The dipole moment μ_z of BeF⁻ from energy bounds alone

BeF⁻ has a bond of 1.42 Å, with z pointing from Be to F. Ĥ is the Coulomb Hamiltonian of 10 electrons (4 more are frozen) in 8 orbitals: 3σ² 4σ² 1π⁴ 5σ² of Hartree–Fock (RHF) in aug-cc-pVDZ, and the 3 virtual combinations closest to the ANO-RCC-MB space. Its rounded integrals define a finite-basis problem, not the continuum one. Energies are in mEh, with totals counted from E(RHF) = −114.129 Eh. The Fock levels are 3σ −1351 (88% on F), 4σ −483 (96% on F), 1π −426 (95% on F), 5σ −37 (99% on Be), 2π 360 (95% on Be) and 6σ 595 (85% on Be). Percentages are uncertified weights of orbitals on atoms and, below, of vectors in excitations i → a of the RHF determinant (only the largest are listed).

ψ is the lowest of 328 ¹A₁ states (in C₂v), and A is the dipole moment μ_z, Σqz over all charges q, about the centre of nuclear charge (in D). Operators are projected on these states. Enclose ⟨A⟩ in ψ from the concavity of the lowest energy of Ĥ + λA, using a sharp floor under the second level and these trial states, found anew at each λ in fixed orbitals: configuration interaction truncated by excitation rank. Bounds are rounded outwards. Widths are taken from the printed bounds; other table entries, intermediate steps and diagnostics use unrounded values.

As exceptions, the worked example's bounds on ⟨A⟩, its δ, each λ* and ratios quoted in the text come from the printed numbers. The Ritz bound U is rounded up, and Temple's L down.

Shell by shell, RHF gives 5.243 (frozen electrons) − 2×1.811 (3σ) − 2×2.036 (4σ) − 4×1.872 (1π) + 2×8.206 (5σ) ≈ 6.47. A's spectrum lies between A₋ = −8.9 and A₊ = 45.4. With ψ as a trial state, the lowest ¹A₁ level of Ĥ + λ(A − 6.5) obeys E₀(λ) ≤ E₀(0) + λ(⟨A⟩ − 6.5). So ⟨A⟩ is enclosed by a Ritz bound U ≥ E₀(0) and Temple's L = E − σ²/(β − E) ≤ E₀(±λ), where E and σ are a trial state's mean energy and spread. β is the second level (at λ = 0, 89% 5σ² → 2π²) rounded down, and is proved by an untimed Cholesky factorization after lifting the lowest state. λ is in mEh per D.

CISDT (127 functions) has U = −30.49. At λ = 5, L = −32.655 − 32.302²/(315 + 32.655) ≈ −35.66, so ⟨A⟩ ≥ 6.5 + (−35.66 + 30.49)/5 ≈ 5.4. At λ = −5, L = −31.090 − 29.840²/(363 + 31.090) ≈ −33.35, so ⟨A⟩ ≤ 6.5 + (−30.49 + 33.35)/5 ≈ 7.1.
λ | E | σ | β | L | ⟨A⟩
−20 | −46.90 | 28.2 | 294 | −49.25 | ≤ 7.5
−10 | −34.16 | 29.0 | 347 | −36.37 | ≤ 7.1
−5 | −31.09 | 29.8 | 363 | −33.35 | ≤ 7.1
−2 | −30.42 | 30.5 | 356 | −32.83 | ≤ 7.7
−1 | −30.41 | 30.7 | 351 | −32.88 | ≤ 8.9
0 | −30.50 | 31.0 | 346 | −33.05 | –
1 | −30.70 | 31.2 | 340 | −33.33 | ≥ 3.6
2 | −31.02 | 31.5 | 334 | −33.73 | ≥ 4.8
5 | −32.65 | 32.3 | 315 | −35.66 | ≥ 5.4
10 | −37.85 | 33.8 | 283 | −41.42 | ≥ 5.4
20 | −58.53 | 37.2 | 214 | −63.61 | ≥ 4.8

Summed over excited states, the uncertified curvature −E₀″(0) is χ = 2×3.51²/401 (54% 5σ → 6σ) + 2×2.87²/512 (63% 1π → 2π) + 2×1.29²/658 (73% 4σ 5σ → 2π²) + 2×1.78²/707 (67% 4σ → 6σ) + … ≈ 0.110. If the uncertainty δ = U − L(0) = 2.56 and χ stayed constant, ±λ would give a width of 2δ/λ + χλ, which is least, 1.5, at λ* = √(5.12/0.110) ≈ 6.8. Of the actual 1.7, rounding aside, about 55% comes from the errors of L, 34% from curvature and the rest from the error of U.

For each trial space, trying round λ in a range set by λ*, the excitation gap and A's spread, and with the width in units of 0.128, the distance from RHF's 6.474 to the uncertified true 6.346:
trial | dimension | ms each | δ | λ* | best λ tried | lower | upper | width
RHF | 1 | <0.1 | 110 | 45 | ±20 | −5 | 15 | 160
CISD | 44 | 0.5 | 12 | 15 | 10, −20 | 4.0 | 7.9 | 30
CISDT | 127 | 1 | 2.6 | 6.8 | ±5 | 5.4 | 7.1 | 13
CISDTQ | 251 | 3 | 0.13 | 1.5 | ±2 | 6.16 | 6.52 | 2.8
CISDTQ5 | 309 | 5 | 0.0035 | 0.25 | ±0.2 | 6.318 | 6.375 | 0.45

From CISDT to CISDTQ5, δ shrinks 740-fold and the width 30-fold. The RHF value, 6.4744, is first excluded by CISDTQ5, and that proves that correlation in this space lowers ⟨A⟩ by 0.099 to 0.157 D. ⟨A⟩ is positive, as CISD is the first to prove. Of the uncertified shift, −0.128, changes of occupation (chiefly 4σ −0.005, 1π −0.017, 5σ −0.061, 2π +0.074 and 6σ +0.011) supply −0.087. The other −0.041 is off-diagonal, A_pq times the density matrix, with its largest terms from 5σ–6σ (2×3.12×(−0.0339) ≈ −0.21) and 1π–2π (4×1.04×0.0388 ≈ 0.16).

Varying Be–F, with new orbitals but λ kept near its best value above, CISDTQ5 gives:
Be–F | RHF value | β − U | δ | λ | lower | upper
1.20 Å | 6.94 | 435 | 0.0045 | ±0.2 | 6.834 | 6.900
1.42 Å | 6.47 | 377 | 0.0035 | ±0.2 | 6.318 | 6.375
1.70 Å | 5.41 | 333 | 0.00090 | ±0.1 | 5.201 | 5.234
1.90 Å | 4.41 | 306 | 0.00060 | ±0.1 | 4.162 | 4.192
2.30 Å | 2.18 | 265 | 0.00059 | ±0.1 | 1.786 | 1.820

So ⟨A⟩ falls at each step from 1.20 Å to 2.30 Å.